Is there a gap in a chain of 3 species with biased exchange?

Each site of an infinite chain has the states |0⟩, |1⟩, |2⟩, and H = Σhᵢ, where hᵢ acts on 2 consecutive sites as P₁ + P₂ + P₃ + (1/4)P₄, with orthogonal projectors on
P₁: |01⟩ − 2|10⟩
P₂: |02⟩ − 2|20⟩
P₃: |12⟩ − 2|21⟩
P₄: the span of |11⟩, |22⟩
Bound Δ, the infimum of the positive spectrum over all finite defects and domain walls between zero-energy states.

All bounds are rounded outwards (lower ones down, upper ones up). The percentage width comes from the printed bounds, as does the percentage after “at least”, which is rounded down.

The moves conserve the counts N(1) and N(2). Up to period 3, the repeating pattern on which no term acts is 0.

Upper bounds. H maps a finite defect in such patterns only to other shapes and positions of it, and any positive level among these is at least Δ (z is the Bloch phase per step, tried at ±1). A search of hundreds of defects for low levels gave this example:
- …000 1 000… only hops, in steps of 1. On it 5H = 5 − 2z − 2z⁻¹. At z = 1 this is 1/5.

On 3 sites, h₁+h₂ splits the strings on which it acts into connected classes:
001 010 100 (and 1 more with this spectrum): [[1,−2,0], [−2,5,−2], [0,−2,4]]/5, eigenvalues 0, 3/5, 7/5
011 101 110 (and 3 more with this spectrum): [[9,−8,0], [−8,20,−8], [0,−8,21]]/20, characteristic polynomial 400x³ − 1000x² + 661x − 93, eigenvalues 0.192, 0.804, 1.50
012 021 102 120 201 210: [[2,−2,−2,0,0,0], [−2,5,0,0,−2,0], [−2,0,5,−2,0,0], [0,0,−2,5,0,−2], [0,−2,0,0,5,−2], [0,0,0,−2,−2,8]]/5, eigenvalues 0, 3/5 (×2), 7/5 (×2), 2
111 (and 1 more with this spectrum): 1/2

A short certificate, checked exactly, is M = {h₁,h₂} + ΣᵢΣ_P aᵢ(P) g(P) Pᵢ ≥ 0, where h = Σg(P) P:
projector | g | a₁, a₂ | g − Σa
P₁, P₂ | 1 | 0.6, 0.35 | 0.05
P₃ | 1 | 0.5, 0.45 | 0.05
P₄ | 1/4 | 0.1, 0.1 | 0.05
The anticommutators have total weight 1 at distance 1, as in H², and farther terms commute and have products ≥ 0. So the translates of M add up to at most H² − 0.05H, and Δ ≥ 0.05.

Lower bounds. Let εₘ be the least nonzero level of m consecutive terms with open ends. Terms more than 1 apart commute, so their products are ≥ 0, and ‖h‖ ≤ 1. Squaring the block and adding its translates, as Knabe did, then gives Δ ≥ (mεₘ − 1)/(m − 1), which no length below makes positive. Gosset and Mozgunov's weights j(m + 1 − j) on the terms give (28/27)(ε₆ − 3/28) at m = 6. More flexibly, a semidefinite program makes Σᵢⱼhᵢhⱼ/(m − |i − j|) − γΣhᵢ/m + Y⊗1 − 1⊗Y ≥ 0 on the block, where Y acts on the excited states of m − 1 terms, within each class of strings that they connect. Over all translates Y cancels and only distant products are missing, so H² ≥ γH and Δ ≥ γ.
m | largest matrix | εₘ ≥ | in the class of | Gosset–Mozgunov | unknowns in Y | γ | seconds
2 | 6 | 0.1923 | 011 | none | 5 | 0.108 | 0.04
3 | 12 | 0.1527 | 0112 | none | 47 | 0.199999 | 0.07
4 | 30 | 0.1397 | 00112 | none | – | not run | 0.02
5 | 90 | 0.1349 | 000112 | none | – | not run | 0.05
6 | 210 | 0.1330 | 0000112 | 0.0268 | – | not run | 0.2

What mattered at m = 3. Each version of that inequality is limited by a worst block state (uncertified), whose products at distance 0, 1, … add up to about the best γ, in units of its energy. With Y = 0 it has 14.6, 70.8, 14.6% of its energy on successive terms, whereas Y forces equal shares.
version | % of its energy in the leading parts of h | products by distance | γ
Y = 0 | P₄: 83, P₁: 8, P₃: 8, P₂: 1 | 0.3803, −0.3234, 0.0007 | 0.0576
no products beyond distance 1 | P₂: 50, P₁: 50 | 1.000, −0.800 | 0.199999
full | P₁: 55, P₂: 45 | 1.000, −0.800, ≈0 | 0.199999

So 0.199999 ≤ Δ ≤ 1/5, a width of under 0.001% of the upper bound. The level ε₆ ≤ 0.1331, with <1, 2, 5, 16, 68, 9% of its energy on successive terms, lies at least 33% below Δ: the ends put it inside the bulk gap.